Bottom of the lowest band, from local energies, in an orthorhombic lattice with space group Pmm2

A particle in the infinite continuum has H = −∇² + V, where

V = −0.5 C₁ − 0.4 C₂ − 0.4 C₃ − 0.6 C₄
C₁ = cos x
C₂ = cos z
C₃ = cos x cos y
C₄ = cos x sin z

The coordinates are the phases bᵢ·r of the cell's reciprocal basis, so ∇² = ∂x² + 1.5∂y² + 2∂z², with energies in units of ħ²b₁²/2m. Reciprocal vectors G = (h, j, l) have integer entries, and |G|² = h² + 1.5j² + 2l². Bound the least energy E₀, which is measured from V's mean.

Bounds are rounded outwards (lower ones down, upper ones up). Percentages come from the printed numbers.

Term by term V ≥ −(0.5×1 + 0.4×1 + 0.4×1 + 0.6×1) = −1.9, and subdividing the cell proves V ≥ v = −1.63. To improve on E₀ ≥ −1.63, write H = (∇ + ∇S)†·(∇ + ∇S) + ε, with S real and periodic. Here ε = V + ∇²S − |∇S|² is the local energy of exp(−S). The first term is nonnegative and annihilates exp(−S), so min ε ≤ E₀ ≤ max ε (Barta).

Build S from C₁, C₂, C₃ and C₄. Each symmetrized wave C below has −∇²C = tC, so its coefficient in ∇Cᵢ·∇Cⱼ is that in CᵢCⱼ times (tᵢ + tⱼ − t)/2.

wave | t | size at most
C₁ | 1 | 1
C₂ | 2 | 1
C₃ | 2.5 | 1
C₄ | 3 | 1
C₅ = cos y | 1.5 | 1
C₆ = sin z | 2 | 1
C₇ = cos x cos z | 3 | 1
C₈ = cos y sin z | 3.5 | 1
C₉ = cos 2x | 4 | 1
C₁₀ = cos x cos y cos z | 4.5 | 1
C₁₁ = cos 2x cos y | 5.5 | 1
C₁₂ = cos 2x sin z | 6 | 1
C₁₃ = cos 2y | 6 | 1
C₁₄ = cos 2x cos y sin z | 7.5 | 1
C₁₅ = cos 2z | 8 | 1
C₁₆ = cos x sin 2z | 9 | 1
C₁₇ = cos 2x cos 2y | 10 | 1
C₁₈ = cos 2x cos 2z | 12 | 1

C₁² = 1/2 + (1/2) C₉, so |∇C₁|² = 1/2 − (1/2) C₉
C₁C₂ = C₇, so ∇C₁·∇C₂ = 0
C₁C₃ = (1/2) C₅ + (1/2) C₁₁, so ∇C₁·∇C₃ = (1/2) C₅ − (1/2) C₁₁
C₁C₄ = (1/2) C₆ + (1/2) C₁₂, so ∇C₁·∇C₄ = (1/2) C₆ − (1/2) C₁₂
C₂² = 1/2 + (1/2) C₁₅, so |∇C₂|² = 1 − C₁₅
C₂C₃ = C₁₀, so ∇C₂·∇C₃ = 0
C₂C₄ = (1/2) C₁₆, so ∇C₂·∇C₄ = −C₁₆
C₃² = 1/4 + (1/4) C₉ + (1/4) C₁₃ + (1/4) C₁₇, so |∇C₃|² = 5/8 + (1/8) C₉ − (1/8) C₁₃ − (5/8) C₁₇
C₃C₄ = (1/2) C₈ + (1/2) C₁₄, so ∇C₃·∇C₄ = (1/2) C₈ − (1/2) C₁₄
C₄² = 1/4 + (1/4) C₉ − (1/4) C₁₅ − (1/4) C₁₈, so |∇C₄|² = 3/4 + (1/4) C₉ + (1/4) C₁₅ + (3/4) C₁₈

For S = s₁C₁ + s₂C₂ + s₃C₃ + s₄C₄, ε has mean −0.5 s₁² − s₂² − 0.625 s₃² − 0.75 s₄², and its terms include C₁ times −0.5 − s₁, C₂ times −0.4 − 2 s₂, C₃ times −0.4 − 2.5 s₃ and C₄ times −0.6 − 3 s₄.

The coefficients −0.5, −0.2, −0.16 and −0.2 would make ∇²S cancel V. Tuned for a term-by-term estimate, S = −0.17 C₁ − 0.2 C₂ − 0.16 C₃ − 0.2 C₄ gives
ε = −0.10045 − 0.33 C₁ − 0.0272 C₅ − 0.034 C₆ − 0.032 C₈ + 0.00125 C₉ + 0.0272 C₁₁ + 0.034 C₁₂ + 0.0032 C₁₃ + 0.032 C₁₄ + 0.03 C₁₅ + 0.08 C₁₆ + 0.016 C₁₇ − 0.03 C₁₈.
The waves add up to at most 0.6769 in size, so E₀ ≥ −0.778.

Tuned for the true minimum, S = −0.23 C₁ − 0.16 C₂ − 0.16 C₃ − 0.18 C₄ gives
ε = −0.09235 − 0.27 C₁ − 0.08 C₂ − 0.06 C₄ − 0.0368 C₅ − 0.0414 C₆ − 0.0288 C₈ + 0.01515 C₉ + 0.0368 C₁₁ + 0.0414 C₁₂ + 0.0032 C₁₃ + 0.0288 C₁₄ + 0.0175 C₁₅ + 0.0576 C₁₆ + 0.016 C₁₇ − 0.0243 C₁₈.
At (0, π/2, 0), ε ≈ −0.453, and subdivision proves −0.464 ≤ ε ≤ 0.37 everywhere.

Since min ε is concave in S, it can be maximized numerically, and then proved by subdivision. The listed waves join S in order of their terms' sizes in the last ε above. The shortfall is measured from the upper end of −0.2081 ≤ E₀ ≤ −0.2080, which Ritz's method and a Schur complement give in 642 fully symmetric functions (the ground state is positive, so it has that symmetry).

waves in S | rounded coefficients of C₁, C₂, C₃, C₄ | E₀ ≥ | relative shortfall | time
C₁, C₂, C₃ and C₄ | −0.22, −0.17, −0.17, −0.18 | −0.462 | 122% | 70 ms
+ C₆, C₁₆ | −0.29, −0.19, −0.16, −0.15 | −0.358 | 72% | 94 ms
+ C₅, C₁₁, C₁₂ | −0.35, −0.19, −0.095, −0.20 | −0.311 | 50% | 0.2 s
+ C₈, C₁₄, C₁₅, C₁₇, C₁₈ | −0.39, −0.19, −0.15, −0.18 | −0.274 | 32% | 0.6 s
+ C₇, C₉, C₁₀, C₁₃ | −0.43, −0.18, −0.15, −0.19 | −0.247 | 19% | 0.8 s
+ 18 more from the previous row's ε | −0.46, −0.19, −0.15, −0.19 | −0.227 | 9.1% | 1.1 s

Second-order perturbation theory gives −0.5²×(1/2)/1 − 0.4²×(1/2)/2 − 0.4²×(1/4)/2.5 − 0.6²×(1/4)/3 ≈ −0.2110, which is provably too low, by about 1.4% of |E₀|.

Scale V by λ, and compare the first row's bound and relative shortfall with those of the Schur complement on the 8 functions of least t, which lowers λV among the rest to a floor proved afresh for each λ. Barta's bounds use the unrounded coefficients.

λ | E₀ at most | floor of λV | rounded coefficients in S | Barta | Schur
0.25 | −0.0131785 | −0.406 | −0.10, −0.048, −0.041, −0.051 | −0.0440 (234%) | −0.0131815 (0.023%)
1 | −0.2080 | −1.63 | −0.22, −0.17, −0.17, −0.18 | −0.462 (122%) | −0.2115 (1.7%)
4 | −2.58 | −6.49 | −0.38, −0.42, −0.53, −0.50 | −3.35 (30%) | −4.01 (55%)
16 | −17.4 | −26 | −0.66, −0.90, −1.3, −1.2 | −18.6 (6.9%) | −26.6 (53%)

Barta's bound is the higher only at λ = 4 and 16.